Extending a lower bound as orbitals are added: 8 electrons in 7 orbitals of cyclopropanol with its O–C2 bond stretched to 2.00 Å

Cyclopropanol (C₃H₆O, SMILES OC1CC1, with its heavy atoms numbered from the left), with its O–C2 bond stretched from 1.39 to 2.00 Å. Bond lengths in Å: C2–C3 1.50; C2–C4 1.49. We keep 8 electrons in 7 localized RHF/6-31G* orbitals, and freeze the other 24. Filled in the mean field: 1 = σ(O–C2), 2 = σ(C2–C4), 3 = σ(C2–C3), 4 = p(O). Empty: 5 = σ*(O–C2), 6 = σ*(C2–C3), 7 = σ*(C2–C4).

Let a_p and b_p remove an up and a down electron from orbital p, and E_pq = a_p†a_q + b_p†b_q. Then H = Σ h_pq E_pq + ½ Σ (pq|rs) (E_pq E_rs − δ_qr E_ps) is defined by these rounded integrals, with h_pq = h_qp and (pq|rs) = (qp|rs) = (rs|pq). Any others are set to zero. That can drop small repulsion integrals, apart from their mean field, which we add to h. With that and the rounding, this H is only a model of the active space. Energies are in millihartree.
h11 = −3436, h22 = −3275, h33 = −3265, h44 = −3167, h55 = −3108, h66 = −2409, h77 = −2395, h12 = −52, h13 = −55, h14 = 1, h15 = −40, h16 = 31, h17 = 1, h23 = −254, h24 = 3, h25 = 73, h26 = −34, h27 = −323, h34 = 12, h35 = 73, h36 = −327, h37 = −34, h46 = −21, h56 = 122, h57 = 106, h67 = −12
(11|11) = 601, (11|22) = 310, (11|33) = 310, (11|44) = 559, (11|55) = 518, (11|66) = 311, (11|77) = 308, (22|22) = 677, (22|33) = 424, (22|44) = 220, (22|55) = 415, (22|66) = 424, (22|77) = 614, (33|33) = 672, (33|44) = 218, (33|55) = 412, (33|66) = 610, (33|77) = 423, (44|44) = 760, (44|55) = 438, (44|66) = 220, (44|77) = 218, (55|55) = 565, (55|66) = 414, (55|77) = 414, (66|66) = 604, (66|77) = 424, (77|77) = 608
(14|14) = 33, (15|15) = 169, (23|23) = 19, (25|25) = 21, (26|26) = 16, (27|27) = 150, (35|35) = 21, (36|36) = 149, (37|37) = 16, (45|45) = 16, (56|56) = 26, (57|57) = 25, (67|67) = 17
(11|12) = 16, (11|13) = 18, (11|15) = 93, (11|16) = −19, (11|25) = −21, (11|27) = 62, (11|35) = −21, (11|36) = 62, (11|56) = −27, (11|57) = −24, (22|15) = −101, (22|17) = 30, (22|23) = 27, (22|26) = 34, (22|36) = 71, (22|56) = 25, (22|67) = 18, (33|15) = −101, (33|16) = 33, (33|23) = 27, (33|27) = 70, (33|37) = 34, (33|57) = 23, (33|67) = 18, (44|15) = 187, (44|16) = −31, (44|17) = −23, (44|25) = −15, (44|27) = 30, (44|35) = −15, (44|36) = 30, (44|46) = 21, (44|56) = −30, (44|57) = −26, (55|12) = 15, (55|13) = 15, (55|15) = −24, (55|27) = 101, (55|36) = 102, (66|15) = −100, (66|16) = 30, (66|23) = 23, (66|27) = 74, (66|37) = 27, (66|57) = 19, (66|67) = 16, (77|15) = −101, (77|17) = 27, (77|23) = 23, (77|26) = 27, (77|36) = 74, (77|56) = 21, (77|67) = 16
(12|27) = 16, (13|36) = 17, (14|45) = 21, (15|16) = −22, (15|17) = −17, (15|27) = −38, (15|36) = −38, (15|56) = −16, (25|57) = 21, (27|36) = 53, (35|56) = 21

We have numbered the empty orbitals roughly in order of falling occupation, from a preliminary diagonalization of the whole active space. We begin with orbitals 1 to 6, dropping every term of H that has another, and then bring back orbital 7. H, E₀, the operators and the sums over orbitals always refer to the orbitals kept so far.

E₀ is the lowest energy of this finite-basis H for 8 electrons with total spin 0. ⟨H⟩ is linear in the moments γ_pq = ⟨E_pq⟩ and Γ(pq|rs) = ⟨E_pq E_rs⟩ − δ_qr γ_ps, the spin-free one- and two-electron reduced density matrices (RDMs). As H is real, we can take the state to be real, with γ_pq = γ_qp and Γ(pq|rs) = Γ(rs|pq) = Γ(qp|sr). Minimizing ⟨H⟩ over all values of the moments that meet a chosen set of necessary conditions is a semidefinite program, and gives a lower bound (the variational 2-RDM method, or bootstrap).

Our operators are the excitations E_pq, the triplet excitations M_pq = √6 b_p†a_q, the singlet pairs S_pq = b_q a_p + b_p a_q, the triplet pairs T_pq = √6 a_q a_p, the hole pairs S† and T†, and c_p = √2 a_p and c†. The square roots only clear fractions. Averaging a state over all directions of its spin leaves γ and Γ unchanged, so we always do so, for trial states too. Then γ and Γ determine the averages of our operators' products. Normal ordering gives
⟨E_pq†E_rs⟩ = δ_pr γ_qs + Γ(qp|rs)
⟨M_pq†M_rs⟩ = 3δ_pr γ_qs − Γ(qp|rs) − 2Γ(qs|rp)
⟨S_pq†S_rs⟩ = Γ(pr|qs) + Γ(ps|qr)
⟨T_pq†T_rs⟩ = Γ(pr|qs) − Γ(ps|qr)
For holes, add 2δ_pq w_rs + 2δ_rs w_pq − δ_ps w_rq − δ_rq w_ps to each Γ(pq|rs), where w = δ − γ.

The N-representability conditions that we impose are:
- Sum rules, two for the number of electrons and one for the total spin: Σ γ_pp = 8, Σ_r Γ(pq|rr) = 7γ_pq and Σ_r Γ(pr|rq) = −2γ_pq.
- Box bounds: 0 ≤ γ_pp ≤ 2, 0 ≤ Γ(pp|qq) ≤ 4, and any other γ is within ±1 and Γ within ±2.
- ⟨A†A⟩ ≥ 0 for each single operator A above.
- The square O†O has ⟨O†O⟩ ≥ 0 for every real combination O of the operators in a chosen basis, so that their moment matrix ⟨A†B⟩ is positive semidefinite. It has a block for each type of operator, and the constant 1 counts as type E. Complete blocks give the P (S, T), Q (S†, T†) and G (E, M) conditions.

This H is small enough to diagonalize, so we do that first. To make a trial state, we take the main kets of the exact lowest state, and optimize and round their amplitudes. This trial state, which we don't normalize, gives an upper bound. In its kets, pq creates the singlet pair a_p†b_q† + a_q†b_p†, and pp creates a_p†b_p†.
ψ = 100|11 22 33 44⟩ − 19|22 33 44 55⟩ − 9|11 22 44 66⟩ − 4|15 22 33 44⟩ + 3|22 33 44 56⟩ + 2|15 22 36 44⟩ + 2|22 44 55 66⟩ − |11 22 33 55⟩ − |11 22 44 55⟩ − |11 23 44 66⟩ − |11 33 44 55⟩ − |11 33 44 66⟩ + |22 36 44 55⟩
Its energy is U ≈ −15566.808, and its correlation energy, counted from its first ket, is 51. The orbitals hold 1.92, 2.00, 1.98, 2.00, 0.08 and 0.02 electrons. By the gap we mean U minus the lower bound, and by a gain or loss a rise or fall of the lower bound. We also solve with complete blocks beforehand, and use that bound and E₀ to judge our progress and decide when to stop.

We start with the operators that come nearest to annihilating ψ, those whose ⟨A†A⟩ in ψ is under 0.2 times its average over all states with this number and spin:
Block E: all but the constant, E11, E22, E33, E44, E51, E52, E53, E54, E61, E62, E63 and E64
Block M: all but M51, M52, M53, M54, M61, M62, M63 and M64
Block S: S15, S16, S25, S26, S35, S36, S45, S46, S55, S56, S66
Block S†: all but S11†, S16†, S55†, S56† and S66†
Block T: all but T12, T13, T14, T23, T24 and T34
Block T†: all but T16† and T56†
Block c: c5, c6
Block c†: all but c5† and c6†
The bound is then −16552.

At each step we look for single operators or small groups that would rule out the current minimizer, and shortlist them, mainly by cheap estimates that use ψ. We try each candidate by solving again, and keep the one that raises the bound most per operator. Those that we show or work through are picked afterwards: the winner, and a sample that favours large gains and violations. Choices are made before rounding, and ties or very near ties are broken arbitrarily. Gains, losses and computed bounds follow from the rounded gaps, so a very small gain or loss shows as zero. Moments, matrix entries, weights and other diagnostics are each rounded from unrounded values, so they can disagree in the last digits, or show as zero when small. Numbers are computed in floating point unless they are called proved. Proved bounds are rounded outwards, and the windows between them come from the printed numbers, as do percentages. By the minimizer we mean the optimal moments, taken near their analytic centre if they aren't unique.

In tables, O combines the new operators, and perhaps some already in the basis, so that its square has a negative average at the minimizer.

Steps 1 to 12, showing only what we keep:
step | gap | add | O | ⟨O†O⟩ | in ψ | gain
1 | 985 | E51 | E15 − E16 + E51 | −6.0 | 1.2 | 518
2 | 467 | S33 | S66 + 0.6 S33 | −3.4 | 1.0 | 300
3 | 166.9 | S55† | S22† + 0.7 S55† | −4.0 | 1.8 | 74.2
4 | 92.7 | S66† | S22† + 0.6 S66† | −3.4 | 1.4 | 43.3
5 | 49.4 | S11† | S11† + 0.3 S55† | −0.49 | 0.054 | 28.7
6 | 20.71 | E63 | E36 − 0.8 E15 − 0.3 E51 + 0.2 E63 | −0.095 | 0.044 | 7.83
7 | 12.88 | S56† | S11† + 0.2 S55† − 0.2 S56† | −0.12 | 0.039 | 6.22
8 | 6.66 | S11 | S15 + S55 + 0.3 S11 | −0.074 | 0.028 | 2.02
9 | 4.64 | S16† | S15† + 0.2 S11† − 0.2 S16† | −0.0040 | 0.0028 | 0.56
10 | 4.08 | T16† | T15† − 0.2 T16† | −0.0054 | 0.0010 | 0.39
11 | 3.69 | E44 | E15 − 0.7 E36 + 0.24 E51 − 0.1 E63 + 0.06 E44 | −0.010 | 0.0086 | 0.57
12 | 3.12 | E11, E33, E61 | E15 + 0.2 E51 + 0.1 E11 − 0.06 E33 − 0.05 E63 − 0.04 E61 | −0.0024 | 0.0022 | 1.05

With 14 operators added, the gap is 2.070. We stop here, and accept this gap against the 1.452 that complete blocks would leave. We try removing each operator in turn, and drop 44 that add little. We keep these, with a gap of 2.187:
Block E: all but the constant, E14, E22, E24, E34, E41, E42, E43, E46, E52, E53, E54, E62 and E64
Block M: M12, M15, M21, M22, M23, M25, M31, M32, M33, M34, M35, M36, M55, M65, M66
Block S: S11, S15, S16, S33, S35, S36, S55, S56, S66
Block S†: all but S24†
Block T†: all but T23†, T24†, T26†, T34† and T56†

The sum-of-squares certificate for the conditions that we chose, rounded to rational numbers and verified in exact arithmetic, proves E₀ ≥ −15568.996.

With the trial state, we have proved −15568.996 ≤ E₀ ≤ −15566.808, a window of 2.188, or 4.3% of ψ's correlation energy. Our earlier diagonalization gave E₀ ≈ −15567.399, so the lower bound is off by 1.597 and the upper by 0.591.

Now bring back orbital 7, σ*(C2–C4). That can lower E₀, so the last lower bound need not hold.

As before, we first diagonalize H, solve with complete blocks, and make a trial state:
ψ = 500|11 22 33 44⟩ − 98|22 33 44 55⟩ − 43|11 22 44 66⟩ − 43|11 33 44 77⟩ − 22|15 22 33 44⟩ + 15|22 33 44 56⟩ + 12|22 33 44 57⟩ − 11|11 27 36 44⟩ + 9|22 44 55 66⟩ + 9|33 44 55 77⟩ + 8|15 22 36 44⟩ + 8|15 27 33 44⟩ − 6|11 22 33 55⟩ − 6|11 22 44 55⟩ − 6|11 33 44 55⟩ − 5|11 23 44 66⟩ − 5|11 23 44 77⟩ − 4|11 22 44 77⟩ − 4|11 33 44 66⟩ + 4|11 44 66 77⟩ + 4|17 22 33 44⟩ + 3|16 22 33 44⟩ + 3|22 36 44 55⟩ + 3|27 33 44 55⟩ + 2|11 22 44 56⟩ + 2|15 22 44 66⟩ + 2|15 33 44 77⟩ + 2|27 36 44 55⟩ − |15 27 44 66⟩ − |15 36 44 77⟩
Its energy is U ≈ −15587.803, and its correlation energy, counted from its first ket, is 72. The orbitals hold 1.91, 1.98, 1.98, 2.00, 0.08, 0.02 and 0.02 electrons, each rounded separately.

With the basis that we have, the bound is −19514.

The dual solution is a certificate: it writes ⟨H⟩ as the bound plus nonnegative terms, such as weighted squares. A term's slack is its value in ψ, so the slacks add up to the gap and show where the bound, or ψ, falls short. In a tight certificate, an operator's square can therefore have a large weight only if the operator nearly annihilates ψ. A certificate's split into squares isn't unique, so squares that we quote in different places can come from different splits.

No operator in the basis acts on the new orbital yet. So for as long as box bounds account for over 30% of the gap, we try whole classes of operators that do, and keep the class that gains most per operator if it closes at least a fifth of the gap. The gap is 3926.
Slack in each block or other part of the certificate, leaving out any that rounds to zero: box bounds 3900, single operators 6, E 7, M 3, S 1, S† 7, T† 2.
The off-diagonal moments that lower the minimizer's energy most, relative to ψ, are Γ(27|55) = −2 (−0.01 in ψ; coefficient 202 in ⟨H⟩, counting every term with this moment), Γ(27|66) = −2 (0.00 in ψ; coefficient 148 in ⟨H⟩) and Γ(27|33) = −2 (−0.01 in ψ; coefficient 140 in ⟨H⟩).
add | gain
E17, E27, E37, E47, E57, E67 | 2462
E17, E27, E37, E47, E57, E67, E71, E72, E73, E74, E75, E76, E77 | 3472
E71, E72, E73, E74, E75, E76 | 2032
M17, M27, M37, M47, M57, M67 | 1530
M17, M27, M37, M47, M57, M67, M71, M72, M73, M74, M75, M76, M77 | 2958
M71, M72, M73, M74, M75, M76 | 1472
S17, S27, S37, S47, S57, S67, S77 | 994
S17†, S27†, S37†, S47†, S57†, S67†, S77† | 2026
T17, T27, T37, T47, T57, T67 | 0
T17†, T27†, T37†, T47†, T57†, T67† | 266
We keep E17, E27, E37, E47, E57 and E67.

The gap is 1464.
Off the diagonal, the energy is lowered most by Γ(27|27) = −2 (−0.17 in ψ; coefficient 150 in ⟨H⟩), γ27 = 0.31 (0.00 in ψ; coefficient −646 in ⟨H⟩) and γ57 = −0.63 (−0.01 in ψ; coefficient 212 in ⟨H⟩).
add | gain
E71, E72, E73, E74, E75, E76 | 781
E71, E72, E73, E74, E75, E76, E77 | 1010
M17, M27, M37, M47, M57, M67 | 932
M17, M27, M37, M47, M57, M67, M71, M72, M73, M74, M75, M76, M77 | 1366
M71, M72, M73, M74, M75, M76 | 610
S17, S27, S37, S47, S57, S67, S77 | 679
S17†, S27†, S37†, S47†, S57†, S67†, S77† | 1327
T17, T27, T37, T47, T57, T67 | 19
T17†, T27†, T37†, T47†, T57†, T67† | 470
We keep S17†, S27†, S37†, S47†, S57†, S67† and S77†.

Step 1. The gap is 137.4. We try 30 candidates, and show 9.
Terms with most slack, taking at most one from each block: the square of S27† − 0.9 S22† − 0.51 S77† − 0.27 S55† + … with weight 55 has 59; the square of E27 + 0.51 E36 + 0.29 E63 − 0.23 E15 + … with weight 194 has 27.
Off the diagonal, the energy is lowered most by γ27 = 0.09 (0.00 in ψ; coefficient −646 in ⟨H⟩), Γ(57|57) = −1.52 (0.00 in ψ; coefficient 25 in ⟨H⟩) and Γ(27|36) = −0.43 (−0.09 in ψ; coefficient 106 in ⟨H⟩).
add | O | ⟨O†O⟩ | in ψ | gain
1 | E57 − 0.8 E44 + 0.8 E67 + 1.7 | −0.20 | 0.039 | 42.0
E71 | E17 − 0.9 E57 − 0.8 E25 − 0.3 E71 | −0.17 | 0.17 | 5.4
E72 | E36 + 0.7 E27 + 0.4 E72 + 0.3 E63 | −0.18 | 0.25 | 29.2
E75 | E57 + E75 | −2.7 | 0.11 | 28.0
E77 | E77 + 0.8 E67 + 0.7 E57 | −0.86 | 0.055 | 24.7
M57, M75 | M57 − M75 | −8.5 | 0.31 | 28.0
S37 | S36 + 0.7 S37 + 0.3 S35 | −0.10 | 0.015 | 3.2
S77 | S55 + S77 | −5.9 | 0.19 | 23.9
T25, T27, T57 | T27 + 0.7 T25 + 0.6 T57 | −0.53 | 0.092 | 9.9
We keep the constant.

Step 2. The gap is 95.4. We try 29 candidates, and show 10.
Off the diagonal, the energy is lowered most by Γ(57|57) = −1.55 (0.00 in ψ; coefficient 25 in ⟨H⟩), Γ(27|27) = −0.37 (−0.17 in ψ; coefficient 150 in ⟨H⟩), Γ(27|36) = −0.30 (−0.09 in ψ; coefficient 106 in ⟨H⟩) and Γ(67|67) = −1.01 (0.00 in ψ; coefficient 17 in ⟨H⟩).
add | O | ⟨O†O⟩ | in ψ | gain
E42 | E42 − E47 | −0.87 | <0.001 | 2.3
E72 | E27 + E36 + 0.3 E72 + 0.2 E63 | −0.19 | 0.078 | 25.5
E75 | E57 + E75 | −2.9 | 0.11 | 31.6
M45 | M45 − 0.7 M22 − 0.7 M25 | −0.30 | 0.008 | 0.2
M57, M75 | M57 − M75 | −8.9 | 0.31 | 27.2
M67 | M66 + 0.9 M67 + 0.5 M65 | −0.26 | 0.063 | 1.7
M72 | M36 − M55 + 0.2 M72 | −0.15 | 0.31 | 1.9
M75 | M25 − 0.7 M75 | −0.42 | 0.11 | 6.4
S77 | S55 + S77 | −6.0 | 0.19 | 37.6
T25, T27, T57 | T57 + 0.7 T25 + 0.4 T27 | −0.47 | 0.12 | 8.5
We keep S77, which takes a singlet pair from σ*(C2–C4). Since S77 takes an electron from the nearly empty σ*(C2–C4), it nearly annihilates ψ, and its square averages to only 0.030 there. The new certificate has S77 in the square of S55 + 0.69 S36 + 0.59 S66 + 0.38 S77 + …, with weight 13, and its cross terms with S77 supply 20 of the coefficient 25 of Γ(57|57) in ⟨H⟩.

Step 3. The gap is 57.8. We try 29 candidates, and show 7.
Slack by part: single operators 2, E 26, M 1, S† 28, T† 1.
Terms with most slack: the square of E27 + 0.39 E36 + 0.24 E55 − 0.8 + … with weight 277 has 20; the square of S22† + 0.24 S77† − 0.12 S36† + 0.11 S33† + … with weight 151 has 15.
Off the diagonal, the energy is lowered most by Γ(27|27) = −0.44 (−0.17 in ψ; coefficient 150 in ⟨H⟩), Γ(27|33) = −0.24 (−0.01 in ψ; coefficient 140 in ⟨H⟩), Γ(11|27) = −0.23 (0.00 in ψ; coefficient 124 in ⟨H⟩) and Γ(27|36) = −0.34 (−0.09 in ψ; coefficient 106 in ⟨H⟩).
add | O | ⟨O†O⟩ | in ψ | gain
E72 | E27 + E36 + 0.4 E72 + 0.2 E63 | −0.25 | 0.17 | 33.4
E75 | E25 + 0.9 E75 | −0.67 | 0.074 | 14.2
M27 | M27 − M55 | −1.6 | 0.07 | 12.8
M45 | M45 − 0.7 M22 − 0.6 M25 | −0.28 | 0.007 | 0.2
M76 | M76 + 0.9 M66 | −0.18 | 0.070 | 2.3
S24† | S24† − S47† | −1.3 | <0.01 | 5.4
T25, T27, T57 | T57 + 0.8 T25 + 0.5 T27 | −0.60 | 0.15 | 9.0
We keep E72, which moves an electron from σ(C2–C4) to σ*(C2–C4). To see why E27 and E72 go together, note that E27|11 33 44 77⟩ = E72|11 22 33 44⟩. These kets have amplitudes −43 and 500 in ψ, so they cancel in E27 + 0.086 E72. Its square averages to 0.0061 in ψ, against 0.021 for E27 alone. The new certificate has E72 in the square of E27 + 0.7 E36 + 0.19 E72 − 0.34 + …, with weight 237, and its cross terms with E72 supply 89 of the coefficient 150 of Γ(27|27) in ⟨H⟩.

Step 4. The gap is 24.43. We try 29 candidates, and show 10.
Terms with most slack: the square of S25† − 0.29 S11† + 0.18 S57† − 0.12 S27† + … with weight 116 has 8; the square of E27 + 0.38 E36 + 0.23 E66 − 0.79 + … with weight 280 has 4.2.
Off the diagonal, the energy is lowered most by Γ(27|33) = −0.16 (−0.01 in ψ; coefficient 140 in ⟨H⟩), Γ(11|27) = −0.16 (0.00 in ψ; coefficient 124 in ⟨H⟩), Γ(25|57) = −0.37 (0.00 in ψ; coefficient 42 in ⟨H⟩) and Γ(27|27) = −0.26 (−0.17 in ψ; coefficient 150 in ⟨H⟩).
add | O | ⟨O†O⟩ | in ψ | gain
E75 | E25 + 0.9 E75 | −0.55 | 0.074 | 9.83
M27 | M27 − M55 | −1.3 | 0.07 | 9.79
M27, M44 | M27 + M44 | −1.7 | 0.04 | 10.26
M63 | M36 − 0.4 M55 − 0.2 M15 − 0.1 M63 | −0.017 | 0.0069 | 0.46
M72 | M55 + 0.9 M22 − 0.2 M72 | −0.085 | 0.27 | 1.92
M75 | M25 − 0.7 M75 | −0.40 | 0.11 | 5.34
S25, S57 | S57 + 0.9 S25 | −0.59 | 0.064 | 8.66
S27 | S27 + 0.9 S55 − 0.5 S77 + 0.2 S11 | −0.031 | 0.014 | 0.26
T25, T27 | T27 + 0.3 T25 | −0.026 | 0.0094 | 0.90
T25, T57 | T57 + 0.6 T25 | −0.31 | 0.10 | 4.45
We keep E75, which moves an electron from σ*(O–C2) to σ*(C2–C4).

Step 5. The gap is 14.60. We try 31 candidates, and show 6.
Terms with most slack: the square of E27 + 0.62 E36 − 0.35 E15 + 0.27 E55 + … with weight 171 has 2.2; the square of S22† + 0.53 S33† + 0.16 S44† + 0.14 S77† + … with weight 92 has 1.7; the square of M22 − 0.82 M33 − 0.65 M66 + 0.37 M32 + … with weight 36 has 0.5.
add | O | ⟨O†O⟩ | in ψ | gain
E46 | E26 + E46 | −0.10 | 0.001 | 0.20
M11 | M11 + 0.4 M36 − 0.3 M15 | −0.052 | 0.013 | 2.15
M77 | M22 + 0.5 M77 + 0.3 M32 | −0.025 | 0.0056 | 2.69
S22 | S77 + 0.1 S22 | −0.052 | 0.0019 | 1.36
S24† | S24† − 0.9 S47† | −0.16 | <0.001 | 0.72
T17† | T15† − 0.3 T17† | −0.016 | 0.014 | 1.54
We keep M77, which flips the spin in σ*(C2–C4).

Step 6. The gap is 11.91. We try 29 candidates, and show 7.
Slack by part: E 6.2, M 0.9, S 0.9, S† 3.5, T† 0.4.
(a) The minimizer has Γ(24|47) = 0.09 (0.00 in ψ; coefficient 0 in ⟨H⟩) and Γ(22|44) = 3.91 (3.96 in ψ). For A = S24† and B = S47†,
⟨A†A⟩ = 2 − γ22 − γ44 + Γ(22|44) + Γ(24|42) = 0.00
⟨A†B⟩ = −γ27 + Γ(24|47) + Γ(27|44) = 0.064, ⟨B†B⟩ = 2 − γ44 − γ77 + Γ(44|77) + Γ(47|74) = 0.01
So O = A − 0.9B has ⟨O†O⟩ = −0.11, against less than 0.001 in ψ.
Adding S24† gains 0.42.
(b) The minimizer has Γ(77|77) = 0.002 (0.015 in ψ), Γ(27|27) = −0.22 (−0.17 in ψ; coefficient 150 in ⟨H⟩) and Γ(22|22) = 1.96. For O = S77 + 0.1 S22,
⟨O†O⟩ = 2Γ(77|77) + 0.02Γ(22|22) + 0.4Γ(27|27) = 0.004 + 0.039 − 0.088 = −0.045, against 0.0019 in ψ.
Adding S22 gains 1.60.
Gains from other candidates: E71 → 0.51; M11 → 0.50; M27 and M44 → 1.28; S23 → 0.23; T25, T26 and T27 → 0.66.
We keep S22, which takes a singlet pair from σ(C2–C4). Note that S77|11 33 44 77⟩ = S22|11 22 33 44⟩. These kets have amplitudes −43 and 500 in ψ, so they cancel in S77 + 0.086 S22. Its square averages to 0.0011 in ψ, against 0.030 for S77 alone. The new certificate has S22 in the square of S77 + 0.36 S66 + 0.17 S55 + 0.12 S22 + …, with weight 39, and its cross terms with S22 supply 6.4 of the coefficient 16 of Γ(26|26) in ⟨H⟩.

Step 7. The gap is 10.31. We try 30 candidates, and show 8.
(a) The minimizer has Γ(46|65) = 0.038 (0.00 in ψ; coefficient 0 in ⟨H⟩), Γ(44|55) = 0.199 (0.165 in ψ), γ55 = 0.106, γ66 = 0.027, Γ(45|54) = −0.10, Γ(45|66) = 0.003 and Γ(66|66) = 0.019. For O = M45 + M66,
⟨O†O⟩ = [3γ55 − 2Γ(44|55) − Γ(45|54)] + [3γ66 − 3Γ(66|66)] − 2[Γ(45|66) + 2Γ(46|65)] = 0.020 + 0.024 − 0.158 = −0.114, against 0.015 in ψ.
Adding M45 gains 0.03. The new minimizer satisfies this square mainly by moving Γ(46|65) from 0.038 to 0.003.
(b) The minimizer has γ11 = 1.904 (1.915 in ψ) and Γ(11|12) = −0.009 (0.000 in ψ; coefficient 32 in ⟨H⟩). For A = M11, B = M21, C = M12 and D = M15,
⟨A†A⟩ = 3γ11 − 3Γ(11|11) = 0.006
⟨A†B⟩ = −3Γ(11|12) = 0.027, ⟨B†B⟩ = 3γ11 − 2Γ(11|22) − Γ(12|21) = 0.04
⟨A†C⟩ = 3γ12 − 3Γ(11|12) = 0.036, ⟨B†C⟩ = −3Γ(12|12) = −0.04, ⟨C†C⟩ = 3γ22 − 2Γ(11|22) − Γ(12|21) = 0.24
⟨A†D⟩ = 3γ15 − 3Γ(11|15) = 0.067, ⟨B†D⟩ = −3Γ(12|15) = 0.01, ⟨C†D⟩ = 3γ25 − 2Γ(11|25) − Γ(12|51) = −0.01, ⟨D†D⟩ = 3γ55 − 2Γ(11|55) − Γ(15|51) = 0.25
So O = A − 0.5B − 0.2C − 0.2D has ⟨O†O⟩ = −0.039, against 0.026 in ψ.
Adding M11 gains 0.53.
(c) The minimizer has γ55 = 0.106 (0.083 in ψ) and γ57 = −0.024 (−0.009 in ψ; coefficient 212 in ⟨H⟩). For A = T15† and B = T17†,
⟨A†A⟩ = 6 − 3γ11 − 3γ55 + Γ(11|55) − Γ(15|51) = 0.005
⟨A†B⟩ = −3γ57 + Γ(11|57) − Γ(15|71) = 0.068, ⟨B†B⟩ = 6 − 3γ11 − 3γ77 + Γ(11|77) − Γ(17|71) = 0.23
So O = A − 0.3B has ⟨O†O⟩ = −0.015, against 0.014 in ψ.
Adding T17† gains 0.96.
Gains from other candidates: E62 → 0.55; E76 → 0.56; M67 → 0.27; S57 → 0.21; T23† → 0.03.
We keep T17†, which puts a triplet pair into σ(O–C2) and σ*(C2–C4). The new certificate has T17† in the square of T15† − 0.16 T17† − 0.15 T16† − 0.07 T13† + …, with weight 104, and its cross terms with T17† supply 101 of the coefficient 212 of γ57 in ⟨H⟩.

Step 8. The gap is 9.35. We try 31 candidates, and show 13.
(a) The minimizer has Γ(27|67) = 0.051 (0.00 in ψ; coefficient 0 in ⟨H⟩), Γ(22|66) = 0.04, Γ(26|62) = −0.02 and Γ(77|77) = 0.02. For O = S26 − 0.9 S77,
⟨O†O⟩ = [Γ(22|66) + Γ(26|62)] + 1.62Γ(77|77) − 3.6Γ(27|67) = 0.020 + 0.032 − 0.184 = −0.132, against 0.043 in ψ.
Adding S26 gains 0.09.
(b) The minimizer has Γ(24|47) = 0.06 (0.00 in ψ; coefficient 0 in ⟨H⟩). For A = S24† and B = S47†,
⟨A†A⟩ = 2 − γ22 − γ44 + Γ(22|44) + Γ(24|42) = 0
⟨A†B⟩ = −γ27 + Γ(24|47) + Γ(27|44) = 0.041, ⟨B†B⟩ = 2 − γ44 − γ77 + Γ(44|77) + Γ(47|74) = 0.01
So O = A − 0.9B has ⟨O†O⟩ = −0.066, against 0.0002 in ψ.
Adding S24† gains 0.45.
(c) The minimizer has Γ(26|37) = 0.10 (0.04 in ψ; coefficient 0 in ⟨H⟩) and Γ(26|73) = 0.004 (−0.001 in ψ; coefficient 0 in ⟨H⟩). For A = E26, B = E37, C = E25 and D = E73,
⟨A†A⟩ = γ66 + Γ(26|62) = 0.0108
⟨A†B⟩ = Γ(26|73) = 0.0043, ⟨B†B⟩ = γ77 + Γ(37|73) = 0.0055
⟨A†C⟩ = γ56 + Γ(25|62) = 0.0012, ⟨B†C⟩ = Γ(25|73) = −0.0013, ⟨C†C⟩ = γ55 + Γ(25|52) = 0.016
⟨A†D⟩ = Γ(26|37) = 0.100, ⟨B†D⟩ = Γ(37|37) = −0.042, ⟨C†D⟩ = Γ(25|37) = −0.062, ⟨D†D⟩ = γ33 + Γ(37|73) = 1.95
So O = A − B − 0.4C − 0.1D has ⟨O†O⟩ = −0.0056, against 0.012 in ψ.
Adding E73 gains 0.56.
Gains from other candidates: E52 → 0.43; E71 → 0.47; E76 → 0.54; M11 → 0.39; M27, M72 and M76 → 1.11; M42 → 0.03; S23 → 0.30; T36 and T57 → 0.00; T23† → 0.03; T27† → 0.08.
We keep E73, which moves an electron from σ(C2–C3) to σ*(C2–C4).

Step 9. The gap is 8.79. We try 31 candidates, and show 9.
Terms with most slack: the square of E27 + 0.69 E25 − 0.62 E44 + 1.2 + … with weight 68 has 1.5; the square of S22† + 0.81 S33† + 0.32 S44† − 0.16 S36† + … with weight 64 has 0.9; the square of M22 + 0.71 M77 + 0.43 M55 + 0.24 M32 + … with weight 78 has 0.42.
Off the diagonal, the energy is lowered most by Γ(15|44) = −0.151 (−0.132 in ψ; coefficient 374 in ⟨H⟩), Γ(27|33) = −0.040 (−0.009 in ψ; coefficient 140 in ⟨H⟩), Γ(27|27) = −0.196 (−0.170 in ψ; coefficient 150 in ⟨H⟩) and γ23 = 0.011 (0.004 in ψ; coefficient −508 in ⟨H⟩).
add | O | ⟨O†O⟩ | in ψ | gain
E53 | E45 + 0.9 E47 + 0.3 E35 − 0.2 E67 + 0.04 E53 | −0.0019 | 0.0037 | 0.20
E71 | E25 + 0.4 E75 + 0.1 E71 | −0.0090 | 0.025 | 0.47
E76 | E35 − E76 | −0.076 | 0.020 | 0.45
M27 | M27 − M55 − 0.7 M66 | −0.11 | 0.070 | 0.67
M27, M44 | M44 + 0.8 M27 | −0.11 | 0.029 | 1.06
M44 | M44 + 0.7 M21 + 0.2 M12 | −0.030 | 0.031 | 0.38
S26 | S26 − 0.9 S77 | −0.10 | 0.043 | 0.07
S67 | S67 − 0.7 S16 + 0.7 S36 | −0.028 | 0.013 | 0.14
T23† | T14† − T23† | −0.28 | 0.003 | 0.01
We keep M27, which moves an electron from σ*(C2–C4) to σ(C2–C4) and flips its spin. Since M27 puts an electron into the nearly full σ(C2–C4), it nearly annihilates ψ, and its square averages to only 0.045 there. The new certificate has M27 in the square of M55 + 0.6 M22 + 0.56 M77 − 0.38 M27 + …, with weight 20, and its cross terms with M27 supply 31 of the coefficient 42 of Γ(25|57) in ⟨H⟩.

Steps 10 to 13, showing only what we keep:
step | gap | add | O | ⟨O†O⟩ | in ψ | gain
10 | 8.12 | M75 | M55 − 0.4 M27 − 0.4 M36 + 0.3 M15 − 0.3 M75 | −0.025 | 0.034 | 0.54
11 | 7.58 | E76 | E35 − E76 | −0.16 | 0.020 | 0.54
12 | 7.04 | E71 | E25 − 0.9 E36 + 0.4 E27 + 0.4 E57 − 0.1 E63 + 0.1 E71 | −0.011 | 0.021 | 0.39
13 | 6.65 | M72 | M27 + 0.5 M25 − 0.4 M21 − 0.1 M72 | −0.019 | 0.011 | 0.35

With 26 operators added, the gap is 6.30. We stop here, and accept this gap against the 3.49 that complete blocks would leave. We try removing each operator in turn, and drop E47, M12, M31, M34, M35, S15 and S16, which add little. The gap is then 6.67.

The sum-of-squares certificate for the conditions that we chose, rounded to rational numbers and verified in exact arithmetic, proves E₀ ≥ −15594.47. These are some of its main squares:
weight | operator | slack
418 | E27 + 0.16 E55 + 0.13 E36 − 0.48 + … | 0.4
405 | E36 − 0.2 E66 − 0.16 E33 + 0.56 + … | 0.4
347 | E44 + 0.74 E11 + 0.65 E55 − 4.39 + … | 0.6
224 | E66 + E33 − 0.33 E15 − 2.4 + … | 0.5
84 | S11† + 0.48 S15† + 0.18 S55† − 0.14 S16† + … | 0.2
The sum E33 + E66 counts the electrons in σ(C2–C3) and σ*(C2–C3) together, and that number fluctuates much less than its parts: its variance is 0.0032 in ψ, against 0.035 for E66 alone.

With the trial state, we have proved −15594.47 ≤ E₀ ≤ −15587.80, a window of 6.67, or 9.3% of ψ's correlation energy. Our earlier diagonalization gave E₀ ≈ −15588.62, so the lower bound is off by 5.85 and the upper by 0.82.

Here is a summary, with the gaps that complete blocks would leave, alone and with the T1 and T2 conditions (⟨O†O + OO†⟩ ≥ 0 for every cubic O):
orbitals | operators kept | gap | with P, Q and G | with T1 and T2 too
6 | 77 | 2.187 | 1.452 | 0.593
7 | 96 | 6.67 | 3.49 | 0.884